Moment bounds for a dimer of corner-sharing t₂g ions with four electrons

The cluster has six orbitals and four electrons, with model parameters in eV:
- ion A: orbitals xz, yz and xy at ε = 0, with yz and xy raised by 0.5; U = 4, J = 0.8
- ion B: orbitals xz, yz and xy at ε = −2, with yz and xy raised by 0.5; U = 4, J = 0.8
Each atom has Σ εᵢnᵢ + U Σ nᵢ↑nᵢ↓, plus Kanamori's (U − 5J/2)nᵢnⱼ − 2J Sᵢ·Sⱼ + J(c†ᵢ↑c†ᵢ↓cⱼ↓cⱼ↑ + h.c.) for each pair of its orbitals. The hopping −t Σσ (c†ᵢσ cⱼσ + h.c.) has t = 0.4 for A(xz)–B(xz) and A(yz)–B(yz).

E(S) is this finite model's lowest energy with total spin S, measured from −0.2 eV, the rounded minimum without hopping. Do high-degree operators on single atoms or bilinears between atoms give the better lower bound?

Bounds are rounded outwards (lower ones down, upper ones up). Gaps and percentages come from the printed numbers, and those marked ≤ are rounded up.

Writing n(s) for n electrons with spin s, the interacting atoms have these lowest energies at and near their fillings:
- A: 0(0) at 0; 1(1/2) at 0; 2(0) at 3.454; 2(1) at 2.1
- B: 2(0) at −0.546; 2(1) at −1.9; 3(1/2) at 2.057; 3(3/2) at −0.2; 4(0) at 8.2; 4(1) at 6.6

Without hopping, a lowest state has 1(1/2) on A and 3(3/2) on B, at −0.2. With it, numerical eigenvectors give E(0) ≤ 0.1434, E(1) ≤ −0.26720 and E(2) ≤ −0.24721. For certified lower bounds we minimize ⟨H⟩ over symmetric moments that make ⟨X†Y⟩ positive semidefinite for X and Y in one list for the whole cluster, in a state annihilated by Σnᵢ − 4, by the total Sᶻ − S and S⁺, and by operators that lead to an impossible sector. The list always has 1, c, c† and the bilinears within each atom.

One route adds the bilinears between atoms, which gives the D, Q and G conditions. The other makes each interacting atom's density matrix positive, and adds the spin-½ parts of its cubic operators c†cc and quintic ones c†c†ccc, with adjoints, in which just one orbital, a hopping one, appears an odd number of times. For example, with A's orbitals numbered in order, the commutator of c₁↑ with that atom's energy is 4n₁↓c₁↑ + 1.6n₂↑c₁↑ + 2.4n₂↓c₁↑ − 0.8S⁻₂c₁↓ + 0.8c†₁↓c₂↓c₂↑ + 1.6n₃↑c₁↑ + 2.4n₃↓c₁↑ − 0.8S⁻₃c₁↓ + 0.8c†₁↓c₃↓c₃↑. Spin dressing adds Sᶻc↑ + S⁻c↓, with an ion's spin and another atom's hopping electron.

constraints | moments for each S | seconds | E(1) ≥ | E(2) ≥ | gap/|E(1)|
atomic density matrices | 250, 250 | 0.4 | −0.870 | −0.24722 | 226%
those + cubic | 502, 502 | 0.9 | −0.398 | −0.24722 | 49%
those + cubic + quintic | 3162, 3162 | 143 | −0.375 | −0.24722 | 40%
DQG | 202, 202 | 0.3 | −0.3316 | −0.24722 | 24%
DQG + atomic density matrices | 322, 322 | 0.5 | −0.2844 | −0.24722 | 6.4%
both routes | 3178, 3178 | 247 | −0.26723 | −0.24722 | ≤0.02%
both + spin dressing | 3480, 3480 | 199 | −0.26722 | −0.24722 | ≤0.01%

For the triplet, which hopping takes down to −0.267 eV, the atomic route leaves 1.7 times the gap that DQG does. The trial states put the quintet 19.99 meV above the triplet, and the table proves at least 19.98 meV. These are some uncertified optimal moments for S = 1, each rounded on its own, where a hop is Σσ (c†c + h.c.).

mean of | first row | with cubic | DQG | last row | trial state, symmetrized
electrons in A(xz) | 1.000 | 0.930 | 0.923 | 1.016 | 1.016
electrons in A(yz) | 0.358 | 0.390 | 0.420 | 0.181 | 0.181
electrons in A(xy) | 0.000 | 0.001 | 0.004 | 0.001 | 0.001
electrons in B(xz) | 1.000 | 0.947 | 0.966 | 0.981 | 0.981
electrons in B(yz) | 0.642 | 0.737 | 0.753 | 0.821 | 0.821
electrons in B(xy) | 1.000 | 0.995 | 0.934 | 1.000 | 1.000
spin squared on A | 1.198 | 1.101 | 1.076 | 0.908 | 0.908
spin squared on B | 3.047 | 3.143 | 3.060 | 3.366 | 3.366
hop A(xz)–B(xz) | 1.723 | 0.683 | 0.578 | 0.573 | 0.573
hop A(yz)–B(yz) | 0.959 | 1.009 | 0.548 | 0.645 | 0.645
spin product of A and B | −1.123 | −1.122 | −1.068 | −1.137 | −1.137

Scaling every hopping changes the comparison as follows, leaving out S = 2 (within 1 meV throughout).

S | factor | E(S) ≤ | with cubic | gap | DQG | gap
1 | 0.25 | −0.0187 | −0.0302 | 61% | −0.125 | 568%
1 | 0.5 | −0.0726 | −0.1147 | 58% | −0.1640 | 126%
1 | 2 | −0.9026 | −1.174 | 30% | −0.9451 | 4.7%
1 | 4 | −2.7244 | −3.060 | 12% | −2.7464 | 0.81%